# Onsager's bound, improved by the squares of the random-phase approximation: 8 electrons in 6 orbitals of V(CN)(CO)₃ with its V–C2 bond stretched to 2.60 Å

V(CN)(CO)₃, tetrahedral at the metal, with its V–C2 bond stretched from 2.00 to 2.60 Å. Bond lengths in Å: C6–O7 1.15. We keep 8 electrons in 6 delocalized RHF/6-31G orbitals, named by their main parts, and freeze the other 70. Filled in the mean field: 1 = π(C6–O7), 2 = sp(C2), 3 = d(V) + d′(V), 4 = d(V) − d′(V). Empty: 5 = π*(C6–O7), 6 = sd(V).

H = Σ h_pq E_pq + ½ Σ (pq|rs) (E_pq E_rs − δ_qr E_ps), where E_pq = a†_p↑ a_q↑ + a†_p↓ a_q↓. It is defined by these rounded integrals, in units of 5 millihartree, with h_pq = h_qp and (pq|rs) = (qp|rs) = (rs|pq). Any others are zero.
h11 = −479, h22 = −455, h33 = −541, h44 = −544, h55 = −427, h66 = −500, h14 = 16, h15 = −7, h23 = −1, h26 = −19, h36 = 2, h45 = −38
(11|11) = 122, (11|22) = 27, (11|33) = 39, (11|44) = 46, (11|55) = 99, (11|66) = 37, (22|22) = 116, (22|33) = 47, (22|44) = 46, (22|55) = 33, (22|66) = 58, (33|33) = 104, (33|44) = 95, (33|55) = 54, (33|66) = 90, (44|44) = 101, (44|55) = 60, (44|66) = 89, (55|55) = 106, (55|66) = 51, (66|66) = 92
(14|14) = 6, (15|15) = 26, (26|26) = 7, (34|34) = 4, (35|35) = 1, (36|36) = 3, (45|45) = 12, (46|46) = 3, (56|56) = 1
(11|14) = 15, (11|15) = −19, (11|26) = 2, (11|36) = −1, (11|45) = −18, (22|14) = −3, (22|15) = 2, (22|26) = −16, (22|45) = 6, (33|14) = −8, (33|15) = 5, (33|26) = 8, (33|45) = 18, (44|14) = −8, (44|15) = 3, (44|26) = 8, (44|45) = 18, (55|14) = 3, (55|15) = 7, (55|26) = 3, (55|36) = −1, (55|45) = −12, (66|14) = −8, (66|15) = 4, (66|26) = 5, (66|45) = 17
(14|15) = −10, (14|26) = −1, (14|45) = −5, (15|45) = 2, (26|45) = 2, (34|35) = 1, (46|56) = 1

Proved bounds are rounded outwards, the gaps between them come from the printed numbers, and a number after “at most” is rounded up. Means, estimates and other approximate numbers below are rounded one at a time, so a list of them can miss its exact total in the last digit, and one that shows as zero may just be small. The bounds and gains that are used to compare choices come from unrounded coefficients, so a proof with rounded ones can differ from them. Choices that are combined are tuned again together, so their gains do not simply add.

The aim is to bound the lowest energy E of 8 electrons from below, by writing H as nonnegative operators plus a one-electron operator. Write E12 for E_pq with p = 1 and q = 2, n1 = E11, T12 = E12 + E21 and |A|² = A†A.

## The repulsion as a sum of squares

Measure the densities from their mean-field values: δn1 = n1 − 2, δn2 = n2 − 2, δn3 = n3 − 2, δn4 = n4 − 2, δn5 = n5 and δn6 = n6. Let X_pq be δn_p for p = q and T_pq for p < q, and W = ½ Σ (pq|rs) X_pq X_rs, summed over p ≤ q and r ≤ s. Then H − W = Σ h_pq E_pq + J − S. Here J is the mean field's Hartree potential less its Hartree energy, and S = ½ Σ (pr|rq) E_pq is the self-interaction:
J = −2086 + 468 n1 + 472 n2 + 570 n3 + 576 n4 + 492 n5 + 548 n6 − 8 T14 − 18 T15 + 4 T26 − 2 T36 + 48 T45
S = 77 n1 + 61.5 n2 + 56 n3 + 63 n4 + 73 n5 + 53 n6 + 4.5 T14 − 8.5 T15 − 5.5 T26 − T45

Completing the square in each X in turn (a Cholesky factorization) writes W as a sum of squares of Hermitian operators, whose weights are all positive: δn1 61, δn2 55, δn3 39, δn4 6.6, δn5 9.7, δn6 4.1, T14 0.18, T15 0.59, T26 0.91, T34 2.0, T35 0.38, T36 1.4, T45 0.39, T46 1.5, T56 0.33. Dropping W, as Onsager did, leaves
H ≥ −2086 − 88 n1 − 44.5 n2 − 27 n3 − 31 n4 − 8 n5 − 5 n6 + 3.5 T14 − 16.5 T15 − T23 − 9.5 T26 + 11 T45
A one-electron operator is least when the lowest eigenvectors of its matrix are filled with two electrons each. Its eigenvalues, rounded down, are −91.8, −46.72, −33.96, −26.96, −2.84 and −1.26, so E ≥ −2086 − 2·91.8 − 2·46.72 − 2·33.96 − 2·26.96 = −2484.88. Here and below, weights and slacks are shown rounded, but the weights' signs and the bounds on the eigenvalues were checked in exact arithmetic.

## A trial state

H is small enough to diagonalize numerically, so we use the ground state and its energy to choose a short trial state, allowing up to seven configurations and 26 determinants in all. For an upper bound, mix these configurations, where |↑222↓0⟩ means a†_1↑ a†_2↑ a†_2↓ a†_3↑ a†_3↓ a†_4↑ a†_4↓ a†_5↓ acting on the vacuum, and so on:
φ1 = |222200⟩
φ2 = |022220⟩
φ3 = |222020⟩
φ4 = |↑222↓0⟩ − |↓222↑0⟩
φ5 = |202202⟩
φ6 = |220202⟩
φ7 = |222002⟩
The determinant |222200⟩ has the energy −2·479 − 2·455 − 2·541 − 2·544 + 122 + 116 + 104 + 101 + 4·27 + 4·39 + 4·46 + 4·47 + 4·46 + 4·95 − 2·6 − 2·4 = −2415. By the Slater–Condon rules, the lower triangle of ⟨φi|H + 2415|φj⟩ is
φ1: 0
φ2: 26, 214
φ3: 12, 6, 201
φ4: −2, 50, 10, 236
φ5: 7, 0, 0, 0, 258
φ6: 3, 0, 0, 0, 0, 70
φ7: 3, 0, 1, 0, 0, 4, 71
Take ψ = 50 φ1 − 6 φ2 − 3 φ3 + 2 φ4 − φ5 − 2 φ6 − 2 φ7. Then ⟨ψ|H + 2415|ψ⟩ = −11281 and ⟨ψ|ψ⟩ = 2562, so E ≤ −2415 − 11281/2562 ≤ −2419.40.

## Where the slack is

Dropping W treats every X as if it could stay at zero. But in |222200⟩ a transition density T_ia, from an orbital i to an emptier orbital a, has ⟨T_ia²⟩ = n_i − n_a, so the loss should be near ½ Σ (n_i − n_a)(ia|ia) = 26 + 7 + 1 + 3 + 12 + 3 = 52. The bounds are in fact about 65.48 apart, of which ⟨W⟩ in ψ is 47.02, and 18.45 is the one-electron operator's mean in ψ above its minimum. Rounding accounts for the remaining 0.01.

## Squares that nearly vanish on the ground state

The de-excitation E_ia gives zero on the mean-field state, so a square built around it wastes little. With a little T_ia added, w E_ia + c T_ia = (w + c) E_ia + c E_ai has the form of an annihilation operator of the random-phase approximation. For any C = Σ c_pq X_pq and w > 0,
|w E_ia + C|²/w = w E_ai E_ia + ½ (T_ia C + C T_ia) + C²/w + ½ [E_ai − E_ia, C].
The two middle terms come out of W. The commutator is a one-electron operator, by [E_pq, E_rs] = δ_qr E_ps − δ_ps E_rq. The first term has to be paid for by the gap between the two orbitals' levels, which are the coefficients of n_i and n_a in the bound on H above. The operator E_ai E_ia is at most 2, and vanishes if a is empty or i is full, so for any split w = u + v with u, v ≥ 0,
2u (2 − n_i) + 2v n_a − w E_ai E_ia ≥ 0.
Subtracting this from H raises level i by 2u and lowers level a by 2v. For an estimate take C = c T_ia alone. It uses up the term ½ K T_ia² of W, where K = (ia|ia), when c + c²/w = K/2, and its commutator c (n_a − n_i) then gains c for each electron that i has more than a. The levels meet when 2w + 2c reaches their gap Δ, which gives c = KΔ/(2K + 2Δ).

| excitation i → a | K | Δ | c | w | estimated gain |
| --- | --- | --- | --- | --- | --- |
| 1 → 5 | 26 | 80 | 9.8 | 30.2 | 19.6 |
| 2 → 6 | 7 | 39.5 | 2.97 | 16.8 | 5.9 |
| 3 → 5 | 1 | 19 | 0.5 | 9.0 | 1.0 |
| 3 → 6 | 3 | 22 | 1.3 | 9.7 | 2.6 |
| 4 → 5 | 12 | 23 | 3.94 | 7.6 | 7.9 |
| 4 → 6 | 3 | 26 | 1.34 | 11.7 | 2.7 |

Excitations that share an orbital have to share its distance from the Fermi level, so begin with the best set that share none, leaving out any that gains under a tenth as much as the largest. That is 1 → 5 and 2 → 6, for an estimated gain of 25.5. Once T_ia² is used up, W can stay positive only if its other terms with T_ia go too. So each further X_pq enters C with about (ia|pq)/(1 + 2c/w), less whatever any other squares already take of that coupling. Since all the levels have to fit around one Fermi level, we take w and its split into u and v from a numerical optimization of every coefficient, and then tune them to suit this rule for C.

For 1 → 5 take u = 20 and v = 0:
80 − 40 n1 − 20 E51E15 ≥ 0
|20 E15 + C15|²/20 ≥ 0, with C15 = 8.96 T15 − 10 δn1 + 1.1 δn2 + 2.6 δn3 + 1.6 δn4 + 3.7 δn5 + 2.1 δn6 − 5.3 T14 + 1.1 T45
½ [E51 − E15, C15] = −8.96 n1 + 8.96 n5 − 0.55 T14 − 6.85 T15 − 2.65 T45

For 2 → 6 take u = 12 and v = 0:
48 − 24 n2 − 12 E62E26 ≥ 0
|12 E26 + C26|²/12 ≥ 0, with C26 = 2.81 T26 + 1.4 δn1 − 10.9 δn2 + 5.4 δn3 + 5.4 δn4 + 2 δn5 + 3.4 δn6 − 0.7 T14 + 1.4 T45
½ [E62 − E26, C26] = −2.81 n2 + 2.81 n6 − 7.15 T26

Subtract all these nonnegative operators from H. An exact Cholesky factorization confirms that what remains of W is still a sum of squares. Its terms in the T_ia² are roughly
0.026 T15² + 0.032 T26² + 0.50 T35² + 1.5 T36² + 5.8 T45² + 1.5 T46²
Dropping it leaves
H ≥ −2214 − 39.04 n1 − 17.69 n2 − 27 n3 − 31 n4 − 16.96 n5 − 7.81 n6 + 4.05 T14 − 9.65 T15 − T23 − 2.35 T26 + 13.65 T45
Its eigenvalues, rounded down, are −48.15, −31.5, −27.11, −18.12, −7.36 and −7.28, so E ≥ −2214 − 2·48.15 − 2·31.5 − 2·27.11 − 2·18.12 = −2463.76.

The lower bound is at most 44.36 below the upper bound. Evaluating each nonnegative part in ψ shows where that slack lies.

| part | slack |
| --- | --- |
| the bound on E51E15 | 0.56 |
| the square for 1 → 5 | 4.40 |
| the bound on E62E26 | 0.01 |
| the square for 2 → 6 | 1.40 |
| what remains of W | 18.08 |
| the one-electron part | 19.90 |
| rounding of the total and of the rows above | 0.01 |

## What to add next

- A square for another excitation takes its exchange integral out of W, but competes for the same gaps.
- The bound on E_ai E_ia is loose when both electrons have moved from i to a. Squares of pair operators can put that slack to use. A plain square leaves a loss of K − 2c = K²/(K + Δ), which is roughly twice the pair's true correlation energy, so they should win back about half of that.
- Any sum q of the δn is an integer, so q(q + 1) ≥ 0 and q(q − 1) ≥ 0. Subtracting a multiple of the first spends some of W to lower those orbitals' levels, and of the second to raise them, which can leave more room for u and v.
- A leftover term in T_ia lets the one-electron part mix i and a without paying any repulsion. Centring the squares on another density adds that density's potential, which can cancel the term.

With every coefficient optimized numerically, the inequalities used so far would give about −2462.51. The table has a selection of candidates. The last column is how much each candidate would add to that, optimized in the same way (computed, not proved).

| candidate | evidence | gain |
| --- | --- | --- |
| a square for 3 → 5 | what remains of W's T35² term is 1.0 in ψ, and level 5 is now 10.0 above level 3 | 2.01 |
| a square for 3 → 6 | what remains of W's T36² term is 2.8 in ψ, and level 6 is now 19.2 above level 3 | 2.48 |
| a square for 4 → 5 | what remains of W's T45² term is 10.0 in ψ, and level 5 is now 14.0 above level 4 | 9.98 |
| a square for 4 → 6 | what remains of W's T46² term is 2.7 in ψ, and level 6 is now 23.2 above level 4 | 0.97 |
| pair squares for 1 → 5 | ½ K²/(K + Δ) ≈ 3.19 | 1.94 |
| pair squares for 2 → 6 | ½ K²/(K + Δ) ≈ 0.53 | 0.69 |
| a downward shift of level 2 | now at −17.7 | 0.48 |
| an upward shift of level 5 | now at −17.0 | 0.70 |
| new centres | T45 has the coefficient 13.7, and level 5 is now 14.0 above level 4 | 14.50 |

Go through the best candidates in order of gain, keeping each that still adds enough to those already kept, up to three now and two more in a second and last round. What counts as enough is set afresh in each round, from its best gain and the distance to the upper bound. Take new centres and a square for 4 → 5, for a bound of about −2435.93.

After that the others would add: a square for 3 → 5, 0.94; a square for 3 → 6, 2.45; a square for 4 → 6, 1.29; pair squares for 1 → 5, 2.13; pair squares for 2 → 6, 0.51; a downward shift of level 2, 0.50; an upward shift of level 5, 0.23.

Take a square for 3 → 6 and pair squares for 1 → 5 as well, for a bound of about −2431.34.

## The improved proof

Start again from Onsager's form of H, with new weights and with operators D in place of the C. The weights are found as before, and the D follow the same rule as the C. With that rule and the rounding, the proof can fall short of the optimized bound.

With the pair operator P_p = a_p↓ a_p↑, the bound on E_ai E_ia still holds after subtracting 2u |P_i†|² + 2v |P_a|². Put in their place 2u |P_i† + t P_a†|² + 2v |P_a + t P_i|², which nearly vanish if −t is near the amplitude for moving the pair from i to a. Since 2 (P_a†P_i + P_i†P_a) = T_ia² − 2 E_ai E_ia + n_a − n_i, 2|P_i|² ≤ n_i and 2|P_a†|² ≤ 2 − n_a, that gives
2u (2 − n_i) + 2v n_a + ½ s (T_ia² + n_a − n_i) + u t² (2 − n_a) + v t² n_i − w E_ai E_ia ≥ 0,
where s = 2 (u + v) t and w = u + v + s. We round u t² and v t² up.

For 1 → 5 take u = 24.5, v = 0 and s = 6.2, so that t ≈ 0.13:
98.8 − 52.1 n1 + 2.7 n5 + 3.1 T15² − 30.7 E51E15 ≥ 0
|30.7 E15 + D15|²/30.7 ≥ 0, with D15 = 7.87 T15 − 12.2 δn1 + 1.2 δn2 + 2.9 δn3 + 1.6 δn4 + 4.9 δn5 + 2.3 δn6 − 6.5 T14 − 0.01 T26 + 0.97 T45
½ [E51 − E15, D15] = −7.87 n1 + 7.87 n5 − 0.485 T14 − 8.55 T15 − 3.25 T45

For 2 → 6 take u = 16.3 and v = 0:
65.2 − 32.6 n2 − 16.3 E62E26 ≥ 0
|16.3 E26 + D26|²/16.3 ≥ 0, with D26 = 2.94 T26 + 2.1 δn1 − 12 δn2 + 5.2 δn3 + 5.2 δn4 + 2.7 δn5 + 3 δn6 − 0.6 T14 − 0.01 T15 + 0.83 T45
½ [E62 − E26, D26] = −2.94 n2 + 2.94 n6 − 7.5 T26

For 4 → 5 take u = 8.2 and v = 0.6:
32.8 − 16.4 n4 + 1.2 n5 − 8.8 E54E45 ≥ 0
|8.8 E45 + D45|²/8.8 ≥ 0, with D45 = 4.05 T45 − 9.1 δn1 + 3.7 δn2 + 9 δn3 + 9 δn4 − 6.5 δn5 + 8.6 δn6 − 2.4 T14 + 0.28 T15 + 0.45 T26
½ [E54 − E45, D45] = −4.05 n4 + 4.05 n5 − 0.14 T14 − 1.2 T15 + 7.75 T45

For 3 → 6 take u = 7.9 and v = 0:
31.6 − 15.8 n3 − 7.9 E63E36 ≥ 0
|7.9 E36 + D36|²/7.9 ≥ 0, with D36 = 1.28 T36 − 0.8 δn1 − 0.8 δn5
½ [E63 − E36, D36] = −1.28 n3 + 1.28 n6

To recentre, replace each X by X − x in the D and in what remains of W, and each E_ia in its square by E_ia − x_ia/2. These squares stay nonnegative, and the commutators don't change. The x are tuned numerically along with the weights, and x_ia tends to have the opposite sign to the leftover coefficient of T_ia:
−0.06 for δn1, −0.04 for δn2, −0.02 for δn3, −0.16 for δn4, 0.18 for δn5, 0.1 for δn6, −0.18 for T14, 0.08 for T15, 0.14 for T26, −0.28 for T45
The old squares minus the new ones is linear in the X, and joins the one-electron part. It is Σ (pq|rs) x_pq (X_rs − ½ x_rs) + ½ Σ (w − 2s) x_ia (T_ia − ½ x_ia). That comes to
17.70497 + 6.08 n1 − 6.04 n2 − 4.86 n3 − 5.2 n4 + 10.04 n5 − 4.5 n6 − 0.22 T14 + 6.192 T15 + 1.861 T26 − 0.12 T36 − 6.112 T45

Subtract all these nonnegative operators from H. An exact Cholesky factorization confirms that what remains of W is still a sum of squares. Its terms in the T_ia² are roughly
0.0036 T15² + 0.0067 T26² + 0.50 T35² + 0.013 T36² + 0.013 T45² + 1.5 T46²
Dropping it leaves
H ≥ −2296.69503 − 21.95 n1 − 15 n2 − 14.78 n3 − 15.75 n4 − 13.78 n5 − 13.72 n6 + 3.905 T14 − 0.558 T15 − T23 − 0.139 T26 − 0.12 T36 + 0.388 T45
Its eigenvalues, rounded down, are −23.89, −15.92, −13.93, −13.89, −13.71 and −13.68, so E ≥ −2296.69503 − 2·23.89 − 2·15.92 − 2·13.93 − 2·13.89 = −2431.95503.

The lower bound is at most 12.56 below the upper bound. Evaluating each nonnegative part in ψ shows where that slack lies.

| part | slack |
| --- | --- |
| the bound on E51E15 | 0.02 |
| the square for 1 → 5 | 1.41 |
| the bound on E62E26 | 0.01 |
| the square for 2 → 6 | 1.08 |
| the bound on E54E45 | 0.15 |
| the square for 4 → 5 | 4.36 |
| the bound on E63E36 | 0.02 |
| the square for 3 → 6 | 0.22 |
| what remains of W | 4.78 |
| the one-electron part | 0.50 |
| rounding of the total and of the rows above | 0.01 |

## Result

So, rounding outwards, −2431.96 ≤ E ≤ −2419.40 is proved for this Hamiltonian. The window is 12.56 wide (about 63 millihartree), against the 4.4 by which the upper bound lies below the mean-field determinant. Diagonalizing in floating point gives E ≈ −2419.70, which isn't part of the proof.